Foreseeing from small pieces where a 2-RDM bound needs help: one C=C bond and one C–C σ bond of 1,4-pentadiene with its C3–C4–C5–H12 dihedral at 70°

1,4-pentadiene (C₅H₈, SMILES C=CCC=C, with its heavy atoms numbered from the left), turned about its C4–C5 bond so that the dihedral C3–C4–C5–H12 is 70° (from 1°). Bond lengths in Å: C3–C4 1.50; C4–C5 1.32. We keep 6 electrons in 6 localized RHF/6-31G orbitals, and freeze the other 32. Filled in the mean field: 1 = σ(C4–C5), 2 = σ(C3–C4), 3 = π(C4–C5). Empty: 4 = π*(C4–C5), 5 = σ*(C3–C4), 6 = σ*(C4–C5).

H = Σ h_pq E_pq + ½ Σ (pq|rs)(E_pq E_rs − δ_qr E_ps), where E_pq = a_p†a_q + b_p†b_q, and a and b annihilate up and down electrons. Our bounds are for this finite model, defined by these rounded integrals, with h_pq = h_qp, (pq|rs) = (qp|rs) = (rs|pq) and all others zero. Repulsion integrals under 10 were replaced by their mean field. All energies are in millihartree.
h11 = −3412, h22 = −2930, h33 = −2455, h44 = −2340, h55 = −1988, h66 = −2080, h12 = −120, h13 = 20, h15 = 37, h16 = −162, h23 = 61, h24 = 17, h25 = 327, h26 = −69, h34 = −201, h45 = 93, h46 = 3, h56 = 40
(11|11) = 764, (11|22) = 409, (11|33) = 509, (11|44) = 526, (11|55) = 421, (11|66) = 684, (22|22) = 691, (22|33) = 360, (22|44) = 407, (22|55) = 635, (22|66) = 418, (33|33) = 445, (33|44) = 462, (33|55) = 358, (33|66) = 493, (44|44) = 505, (44|55) = 407, (44|66) = 530, (55|55) = 632, (55|66) = 429, (66|66) = 666
(12|12) = 14, (13|13) = 60, (14|14) = 29, (15|15) = 19, (16|16) = 145, (23|23) = 17, (24|24) = 23, (25|25) = 154, (26|26) = 18, (34|34) = 138, (35|35) = 12, (36|36) = 27, (45|45) = 21, (46|46) = 42, (56|56) = 22
(11|15) = 12, (11|25) = −105, (11|26) = 26, (22|12) = 16, (22|13) = −10, (22|15) = −29, (22|16) = 87, (22|24) = −17, (22|34) = 110, (33|25) = −72, (33|26) = 13, (44|16) = 14, (44|25) = −91, (44|26) = 10, (44|34) = 17, (55|12) = 11, (55|15) = −23, (55|16) = 92, (55|24) = −11, (55|34) = 107, (66|15) = 11, (66|25) = −109, (66|26) = 18
(12|15) = −14, (12|16) = 10, (12|25) = −10, (12|26) = 12, (12|56) = −14, (13|23) = 11, (13|24) = 16, (13|45) = −13, (13|46) = 45, (14|23) = 10, (14|36) = 27, (15|26) = −11, (15|56) = 17, (16|25) = −39, (16|34) = 107, (16|56) = 10, (23|24) = 18, (23|35) = −12, (23|45) = −17, (24|35) = −15, (24|45) = −21, (24|46) = 13, (25|34) = −38, (26|34) = −10, (26|56) = −18, (34|56) = 10, (35|45) = 14, (45|46) = −11

We want to raise a lower bound on the energy E of the lowest singlet. In a large molecule, trying every condition would be too slow. Can small pieces of it, as in the method of increments, tell us which to add? The variational 2-RDM (two-electron reduced density matrix) lower bound, or bootstrap, is a semidefinite program. Its unknowns are the one- and two-body moments (expectation values), and it minimizes ⟨H⟩ under conditions that the true state meets. The moments that it finds, the minimizer, need not be those of any state. They can be taken real, and averaged over spin rotations. We start with the sum rules ⟨N⟩ = 6, ⟨E_pq N⟩ = 6⟨E_pq⟩ and ⟨S²⟩ = 0, and with ⟨O†O⟩ ≥ 0 for every O that removes two electrons (the P condition), adds two (Q) or moves one (G). At each step we try several further conditions, and keep the cheapest that gains at least three quarters as much as the best.

For orbital 1, say, α1 = a1†a1, β1 = b1†b1, α1′ = 1 − α1, n1 = E11, m1 = 2 − n1, S1 is its spin, and s1 and d1 project on single and double occupation. A configuration lists the number of electrons in each orbital. The upper bound comes from a truncated configuration-interaction (CI) trial state, here multireference CISD (up to two electrons moved from 222000 or 220200), at −10835.136. Its main configurations, with their weights rounded down, are 222000 93.6%, 220200 4.0%, 121101 0.74%, 202020 0.61%, 022002 0.24%, 211110 0.23%. We build several such states with the help of full CI, which is affordable here, and pick one with a small error. Full CI also guides the search, by showing how much is left to gain. Numbers are computed in floating point unless they are called proved. Proved bounds are rounded outwards. Unproved energies and gains can be off by 1 in their last digit, as we round them so that they add up. Working uses the printed numbers, an expectation value given without working uses the unrounded moments, and a 0 may be a small number rounded.

We group each empty orbital with the filled one with which it has the largest exchange integral (pq|pq), which gives {1,6}, {2,5} and {3,4}. A piece is a few of these groups, with the other orbitals frozen at their mean-field occupations. P, Q and G are exact for two electrons or two holes, so the error starts with pairs of groups. We compare them with the lowest singlet of each such piece that has two to four empty orbitals.
piece | filled orbitals | largest integral that excites both | gap
{1,2,5,6} | σ(C4–C5) and σ(C3–C4) | (16|25) = −39 | 0.704
{1,3,4,6} | σ(C4–C5) and π(C4–C5) | (16|34) = 107 | 1.124
{2,3,4,5} | σ(C3–C4) and π(C4–C5) | (25|34) = −38 | 1.571
If these errors simply added, the whole bound's would be 3.399.

Step 1. P, Q and G give −10840.401, which leaves a gap of 5.265. We show a few of the moments, rounded, in units of 10⁻⁴. We mostly pick ones that differ a lot from the trial state's, or that a test below depends on.
moment | meaning | trial state | minimizer
d5 | σ*(C3–C4) doubly occupied | 67 | 87
d6 | σ*(C4–C5) doubly occupied | 29 | 41
m3 | holes in π(C4–C5) | 964 | 1044
n4 | electrons in π*(C4–C5) | 966 | 1049
S4·S5 | spin correlation of π*(C4–C5) and σ*(C3–C4) | −25 | −31
S4·S6 | spin correlation of π*(C4–C5) and σ*(C4–C5) | −38 | −47
E52² | a pair from σ(C3–C4) to σ*(C3–C4) | −1593 | −1782
Against the trial state, the minimizer changes the terms of H that move no electrons by +7.92. Among the others, it saves most on moving a pair from σ(C3–C4) to σ*(C3–C4) (−2.91), then two electrons from σ(C4–C5) and π(C4–C5) to π*(C4–C5) and σ*(C4–C5) (−2.41), then a pair from σ(C4–C5) to σ*(C4–C5) (−2.28).
With K = n4 + n5 + n6 electrons excited, ⟨K(K − 1)⟩/⟨K⟩ would be 1 for double excitations alone. It is 1.04 in the trial state and 1.25 in the minimizer, whose excitations come in larger bunches.

To find the numbered tests, we scan thousands of simple inequalities at the minimizer, and pick a few that it breaks, favouring short ones with a large estimated gain.

(1) W = 5 S4·S5 − 3 S1·S5 vanishes unless σ*(C3–C4) has an unpaired electron. If only orbital 4 has one too, W ≥ −15/4, and if only 1 has, W ≥ −¾. If both have, W is ½ in the quartet and −4 or 3 in the doublets. So W ≥ −4 s5.
⟨4 s5 + 5 S4·S5 − 3 S1·S5⟩ = 4(31) + 5(−31) − 3(7) = −52, which is impossible. The trial state gives 31.

(2) The spin of σ*(C4–C5) can't pair fully with σ(C4–C5) and π*(C4–C5) at once. They have spin j ≤ 1, and its product with a spin ½ is at least −(j + 1)/2. So S6·(S1 + S4) ≥ −s6.
⟨s6 + S1·S6 + S4·S6⟩ = 77 + (−44) + (−47) = −14, which is impossible. The trial state gives 4.9.

Erdahl's T1 condition is ⟨O†O + OO†⟩ ≥ 0 for any sum O of products of three annihilators. The three-body terms cancel. T2 is like T1, but for products of a creator followed by two annihilators. Braces limit O to some orbitals. Doublet or quartet limits O to that spin. We can ask that a few orbitals have a positive reduced density matrix, with only the electron numbers and spins that the other orbitals can complete. Its higher moments are new unknowns, shared with any other condition on those orbitals.
A condition's cost is its number of Lagrange multipliers: one for an equation or inequality, and r(r + 1)/2 for each spin block with r rows, which makes 2034 for P, Q and G. Its gain is the rise in the bound when we add it and solve again. Its gain in its piece is defined in the same way, for the piece made of its own orbitals, with the conditions kept so far that lie there.
condition | cost | gain in its piece | gain
T1 on {1,2,5,6} | 220 | 0.691 | 0.443
T1 on {1,3,4,6} | 220 | 0.901 | 0.574
T1 on {2,3,4,5} | 220 | 1.530 | 1.303
quartet T2 on {2,3,4,5} | 300 | 1.530 | 1.579
density matrix of {1,2,5,6} | 860 | 0.704 | 1.465
density matrix of {1,3,4,6} | 860 | 1.124 | 0.955
We keep T1 on {2,3,4,5}, and the gap falls to 3.962.

Step 2. The unit is now 10⁻⁵.
moment | meaning | trial state | minimizer
d5 | σ*(C3–C4) doubly occupied | 666 | 785
m1m2 | holes in σ(C4–C5) times holes in σ(C3–C4) | 67 | 792
m1n6 | holes in σ(C4–C5) times electrons in σ*(C4–C5) | 1881 | 2346
m2n6 | holes in σ(C3–C4) times electrons in σ*(C4–C5) | 92 | 915
E61E43 | electrons from σ(C4–C5) to σ*(C4–C5) and from π(C4–C5) to π*(C4–C5) | −14661 | −15770
⟨K(K − 1)⟩/⟨K⟩ is 1.24, against 1.04 in the trial state.

The negative eigenvalues of the whole T1 matrix, over spin orbitals, add up to −5972 in those units, with most weight on products of the orbitals 146 (8%), 256 (7%), 136 (7%) and 235 (7%). Those of T2 add up to −27835, led by 6†36 (3%), 4†16 (3%), 6†46 (3%) and 3†16 (3%).

(3) This tests the amplitude for moving two electrons from σ(C3–C4) and π*(C4–C5) to π(C4–C5) and σ*(C4–C5) with the T1 operators u = a1a3a6, v = a1a4a6 and w = a1a2a4, writing (u,v) for ⟨u†v + vu†⟩.
(u,u) = ⟨α1α3α6 + α1′α3′α6′⟩ = ⟨½ n6 + ¼ m1m3 − ¼ m1n6 − ¼ m3n6 + ⅓ S1·S3 + ⅓ S1·S6 + ⅓ S3·S6⟩ = 0
(v,v) = ⟨α1α4α6 + α1′α4′α6′⟩ = ⟨½ m1 − ¼ m1n4 − ¼ m1n6 + ¼ n4n6 + ⅓ S1·S4 + ⅓ S1·S6 + ⅓ S4·S6⟩ = 1
(w,w) = ⟨α1α2α4 + α1′α2′α4′⟩ = ⟨½ n4 + ¼ m1m2 − ¼ m1n4 − ¼ m2n4 + ⅓ S1·S2 + ⅓ S1·S4 + ⅓ S2·S4⟩ = 4868
(u,v) = ⟨−a4†a3α1′ + a4†a3α6⟩ = ⟨−⅙ E43m1 + ⅙ E43n6 − ⅙ E41E13 − ⅙ E63E46⟩ = 0
(u,w) = ⟨a3†a6†a4a2⟩ = ⟨⅙ E32E64 − ⅙ E62E34⟩ = 350
(v,w) = ⟨a6†a2α1′ − a6†a2α4⟩ = ⟨⅙ E62m1 − ⅙ E62n4 + ⅙ E61E12 + ⅙ E42E64⟩ = −196
For O = 15u − 8v − w, (O,O) = 225(0) + 64(1) + 4868 − 240(0) − 30(350) + 16(−196) = −8704, which is impossible. The trial state gives 3266.

(4) An odd number of electrons in π*(C4–C5) leaves a net spin. With Y = n4 − 1 and T = S4 + 2 S5, Y + 2Tz is odd, so its square is at least 1, and averaging over rotations gives 3Y² + 4T² ≥ 3.
⟨Y²⟩ = ⟨1 − n4 + 2 d4⟩ = 100000 − 10332 + 2(4588) = 98844
⟨T²⟩ = ⟨¾ s4 + 3 s5 + 4 S4·S5⟩ = ¾(1155) + 3(376) + 4(−342) ≈ 626
⟨3Y² + 4T² − 3⟩ = 3(98844) + 4(626) − 300000 = −964, which is impossible. The trial state gives 816.

T2′ extends T2 by letting each of its two squares add its own single annihilators, on any of the same orbitals, to O.
condition | cost | gain in its piece | gain
quartet T2 on {1,2,5,6} | 300 | 0.691 | 0.072
quartet T2 on {1,3,4,6} | 300 | 0.901 | 0.652
quartet T2 on {2,3,4,5} | 300 | 0.000 | 0.319
density matrix of {1,3,4,6} | 860 | 1.124 | 0.837
density matrix of {2,3,4,5} | 860 | 0.041 | 0.434
T2′ on {1,2,5,6} | 2928 | 0.704 | 0.801
T2′ on {2,3,4,5} | 2928 | 0.040 | 0.343
We keep quartet T2 on {1,3,4,6}, and the gap falls to 3.310.

Step 3. The unit is now 10⁻⁴.
moment | meaning | trial state | minimizer
m1n5 | holes in σ(C4–C5) times electrons in σ*(C3–C4) | 8 | 85
m1n6 | holes in σ(C4–C5) times electrons in σ*(C4–C5) | 188 | 222
n5n6 | electrons in σ*(C3–C4) times electrons in σ*(C4–C5) | 6 | 83
E12E65 | electrons from σ(C3–C4) to σ(C4–C5) and from σ*(C3–C4) to σ*(C4–C5) | 4 | 24
E61E43 | electrons from σ(C4–C5) to σ*(C4–C5) and from π(C4–C5) to π*(C4–C5) | −1466 | −1570
⟨K(K − 1)⟩/⟨K⟩ is 1.22, against 1.04 in the trial state.

(5) This tests the amplitude for moving two electrons from σ(C3–C4) and σ*(C3–C4) to σ(C4–C5) and σ*(C4–C5) with the T1 operators u = a1b4a6, v = b1a4a6 and w = b2a4a5.
(u,u) = ⟨α1β4α6 + α1′β4′α6′⟩ = ⟨½ m1 − ¼ m1n4 − ¼ m1n6 + ¼ n4n6 − ⅓ S1·S4 + ⅓ S1·S6 − ⅓ S4·S6⟩ = 14
(v,v) = ⟨β1α4α6 + β1′α4′α6′⟩ = ⟨½ m1 − ¼ m1n4 − ¼ m1n6 + ¼ n4n6 − ⅓ S1·S4 − ⅓ S1·S6 + ⅓ S4·S6⟩ = 17
(w,w) = ⟨β2α4α5 + β2′α4′α5′⟩ = ⟨½ m2 − ¼ m2n4 − ¼ m2n5 + ¼ n4n5 − ⅓ S2·S4 − ⅓ S2·S5 + ⅓ S4·S5⟩ = 2
(u,v) = ⟨−a1†b4†b1a4⟩ = ⟨⅔ S1·S4⟩ = 15
(u,w) = 0
(v,w) = ⟨a6†b1†b2a5⟩ = ⟨⅓ E12E65 + ⅙ E62E15⟩ = 10
For O = u − v + w, (O,O) = 14 + 17 + 2 − 2(15) + 2(0) − 2(10) = −17, which is impossible. The trial state gives 5.5.

condition | cost | gain in its piece | gain
T1 on {1,2,5,6} | 220 | 0.691 | 0.223
quartet T2 on {1,2,5,6} | 300 | 0.691 | 0.047
density matrix of {1,3,4,6} | 860 | 0.223 | 0.185
T2′ on {1,3,4,6} | 2928 | 0.221 | 0.091
T2′ on {2,3,4,5} | 2928 | 0.040 | 0.073
We keep T1 on {1,2,5,6}, and the gap falls to 3.087.

Step 4. The unit is now 10⁻⁵.
moment | meaning | trial state | minimizer
m1m2 | holes in σ(C4–C5) times holes in σ(C3–C4) | 67 | 549
m1n5 | holes in σ(C4–C5) times electrons in σ*(C3–C4) | 81 | 555
m1n6 | holes in σ(C4–C5) times electrons in σ*(C4–C5) | 1881 | 2171
m3n5 | holes in π(C4–C5) times electrons in σ*(C3–C4) | 599 | 1038
E61E43 | electrons from σ(C4–C5) to σ*(C4–C5) and from π(C4–C5) to π*(C4–C5) | −14661 | −15650
Against the trial state, the minimizer changes the terms of H that move no electrons by +5.95. Among the others, it saves most on moving two electrons from σ(C4–C5) and π(C4–C5) to π*(C4–C5) and σ*(C4–C5) (−2.07), then a pair from σ(C3–C4) to σ*(C3–C4) (−1.30), then a pair from σ(C4–C5) to σ*(C4–C5) (−1.19).

The negative eigenvalues of T1 add up to −3824, led by 346 (8%), 235 (8%), 146 (7%) and 136 (7%). Those of T2 add up to −17499, led by 4†34 (3%), 3†34 (3%), 4†25 (3%) and 1†34 (3%).

(6) This tests the amplitude for moving two electrons from σ(C3–C4) and σ*(C3–C4) to σ(C4–C5) and σ*(C4–C5) with the T1 operators u = a1a3b6, v = a1b3a6 and w = a2a3b5.
(u,u) = ⟨α1α3β6 + α1′α3′β6′⟩ = ⟨½ n6 + ¼ m1m3 − ¼ m1n6 − ¼ m3n6 + ⅓ S1·S3 − ⅓ S1·S6 − ⅓ S3·S6⟩ = 155
(v,v) = ⟨α1β3α6 + α1′β3′α6′⟩ = ⟨½ n6 + ¼ m1m3 − ¼ m1n6 − ¼ m3n6 − ⅓ S1·S3 + ⅓ S1·S6 − ⅓ S3·S6⟩ = 139
(w,w) = ⟨α2α3β5 + α2′α3′β5′⟩ = ⟨½ n5 + ¼ m2m3 − ¼ m2n5 − ¼ m3n5 + ⅓ S2·S3 − ⅓ S2·S5 − ⅓ S3·S5⟩ = 27
(u,v) = ⟨−a3†b6†b3a6⟩ = ⟨⅔ S3·S6⟩ = 152
(u,w) = ⟨a1†b6†b5a2⟩ = ⟨⅓ E12E65 + ⅙ E62E15⟩ = 60
(v,w) = 0
For O = u − v − w, (O,O) = 155 + 139 + 27 − 2(152) − 2(60) + 2(0) = −103, which is impossible. The trial state gives 49.

condition | cost | gain in its piece | gain
T1 on {1,3,4,6} | 220 | 0.000 | 0.043
density matrix of {1,3,4,6} | 860 | 0.223 | 0.187
density matrix of {2,3,4,5} | 860 | 0.041 | 0.233
T2′ on {1,2,5,6} | 2928 | 0.014 | 0.185
We keep the density matrix of {2,3,4,5}, and the gap falls to 2.854.

Step 5. The unit is now 10⁻⁴.
moment | meaning | trial state | minimizer
m1m2 | holes in σ(C4–C5) times holes in σ(C3–C4) | 7 | 54
m1n6 | holes in σ(C4–C5) times electrons in σ*(C4–C5) | 188 | 215
m3n6 | holes in π(C4–C5) times electrons in σ*(C4–C5) | 94 | 109
n5n6 | electrons in σ*(C3–C4) times electrons in σ*(C4–C5) | 6 | 50
E61E43 | electrons from σ(C4–C5) to σ*(C4–C5) and from π(C4–C5) to π*(C4–C5) | −1466 | −1548

(7) This tests the amplitude for moving two electrons from σ(C3–C4) and σ*(C3–C4) to σ(C4–C5) and σ*(C4–C5) with the T1 operators u = a1a3b6, v = b1a3a6 and w = a2a3b5.
(u,u) = ⟨α1α3β6 + α1′α3′β6′⟩ = ⟨½ n6 + ¼ m1m3 − ¼ m1n6 − ¼ m3n6 + ⅓ S1·S3 − ⅓ S1·S6 − ⅓ S3·S6⟩ = 15
(v,v) = ⟨β1α3α6 + β1′α3′α6′⟩ = ⟨½ n6 + ¼ m1m3 − ¼ m1n6 − ¼ m3n6 − ⅓ S1·S3 − ⅓ S1·S6 + ⅓ S3·S6⟩ = 57
(w,w) = ⟨α2α3β5 + α2′α3′β5′⟩ = ⟨½ n5 + ¼ m2m3 − ¼ m2n5 − ¼ m3n5 + ⅓ S2·S3 − ⅓ S2·S5 − ⅓ S3·S5⟩ = 3
(u,v) = ⟨−a1†b6†b1a6⟩ = ⟨⅔ S1·S6⟩ = −29
(u,w) = ⟨a1†b6†b5a2⟩ = ⟨⅓ E12E65 + ⅙ E62E15⟩ = 6
(v,w) = ⟨−a6†b1†b5a2⟩ = ⟨−⅙ E12E65 − ⅓ E62E15⟩ = −4
For O = 2u + v − w, (O,O) = 4(15) + 57 + 3 + 4(−29) − 4(6) − 2(−4) = −12, which is impossible. The trial state gives 7.9.

condition | cost | gain in its piece | gain
T1 on {1,3,4,6} | 220 | 0.000 | 0.099
density matrix of {1,3,4,6} | 860 | 0.223 | 0.249
T2′ on {1,2,5,6} | 2928 | 0.014 | 0.198
The last addition has raised the gain of T1 on {1,3,4,6} from 0.043 to 0.099. We keep the density matrix of {1,3,4,6}, and the gap falls to 2.605.

Step 6. The unit is now 10⁻⁵.
moment | meaning | trial state | minimizer
m1m2 | holes in σ(C4–C5) times holes in σ(C3–C4) | 67 | 559
m1n4 | holes in σ(C4–C5) times electrons in π*(C4–C5) | 951 | 1128
m1n6 | holes in σ(C4–C5) times electrons in σ*(C4–C5) | 1881 | 2113
n5n6 | electrons in σ*(C3–C4) times electrons in σ*(C4–C5) | 61 | 534
E61E43 | electrons from σ(C4–C5) to σ*(C4–C5) and from π(C4–C5) to π*(C4–C5) | −14661 | −15487

The negative eigenvalues of T1 add up to −3125, led by 235 (9%), 146 (9%), 136 (7%) and 245 (7%). Those of T2 add up to −13665, led by 4†34 (3%), 6†25 (3%), 3†34 (3%) and 1†34 (3%).

(8) This tests the amplitude for moving two electrons from σ(C3–C4) and σ*(C3–C4) to σ(C4–C5) and σ*(C4–C5) with the T1 operators u = b1a4a6, v = b2a4a5 and w = a1a4b6.
(u,u) = ⟨β1α4α6 + β1′α4′α6′⟩ = ⟨½ m1 − ¼ m1n4 − ¼ m1n6 + ¼ n4n6 − ⅓ S1·S4 − ⅓ S1·S6 + ⅓ S4·S6⟩ = 154
(v,v) = ⟨β2α4α5 + β2′α4′α5′⟩ = ⟨½ m2 − ¼ m2n4 − ¼ m2n5 + ¼ n4n5 − ⅓ S2·S4 − ⅓ S2·S5 + ⅓ S4·S5⟩ = 23
(w,w) = ⟨α1α4β6 + α1′α4′β6′⟩ = ⟨½ m1 − ¼ m1n4 − ¼ m1n6 + ¼ n4n6 + ⅓ S1·S4 − ⅓ S1·S6 − ⅓ S4·S6⟩ = 574
(u,v) = ⟨a6†b1†b2a5⟩ = ⟨⅓ E12E65 + ⅙ E62E15⟩ = 59
(u,w) = ⟨−a1†b6†b1a6⟩ = ⟨⅔ S1·S6⟩ = −290
(v,w) = ⟨−a1†b6†b2a5⟩ = ⟨−⅙ E12E65 − ⅓ E62E15⟩ = −40
For O = 4u − 3v + 2w, (O,O) = 16(154) + 9(23) + 4(574) − 24(59) + 16(−290) − 12(−40) = −609, which is impossible. The trial state gives 422.

condition | cost | gain in its piece | gain
quartet T2 on {1,2,5,6} | 300 | 0.000 | 0.000
quartet T2 on {2,3,4,5} | 300 | 0.000 | 0.000
density matrix of {1,2,5,6} | 860 | 0.014 | 1.016
T2′ on {1,2,5,6} | 2928 | 0.014 | 0.233
T2′ on {2,3,4,5} | 2928 | 0.000 | 0.000
We keep the density matrix of {1,2,5,6}, and the gap falls to 1.589.

At five of the six steps, a condition with the largest gain in its piece also gained most in the whole. But at three of those steps it shared that largest gain with one that did worse in the whole. These six additions cost 3320. Leaving out each addition in turn would lose 0.000, 0.000, 0.000, 0.414, 0.605 and 1.016. So quartet T2 on {1,3,4,6}, for one, could now be dropped. For comparison, P, Q and G would leave 1.249 with all of T1 at a cost of 2695, or 0.548 with all of T2′ at a cost of 30201.

For the conditions that we kept, the Lagrange multipliers write H as a constant plus terms with nonnegative expectation values (a sum-of-squares certificate, too long to print). Rounding them and the trial state, checking in exact arithmetic and rounding the result outwards proves −10836.725 ≤ E ≤ −10835.135.
Evaluating the certificate in the trial state shows where the remaining gap is, rounded so as to add up: 0.089 in P, 0.098 in Q, 0.945 in G, 0.142 in the density matrix of {2,3,4,5}, 0.214 in the density matrix of {1,3,4,6} and 0.101 in the density matrix of {1,2,5,6}. The other conditions have under 0.001 each. Full CI gives −10835.601, so 0.465 of the gap is the trial state's own error.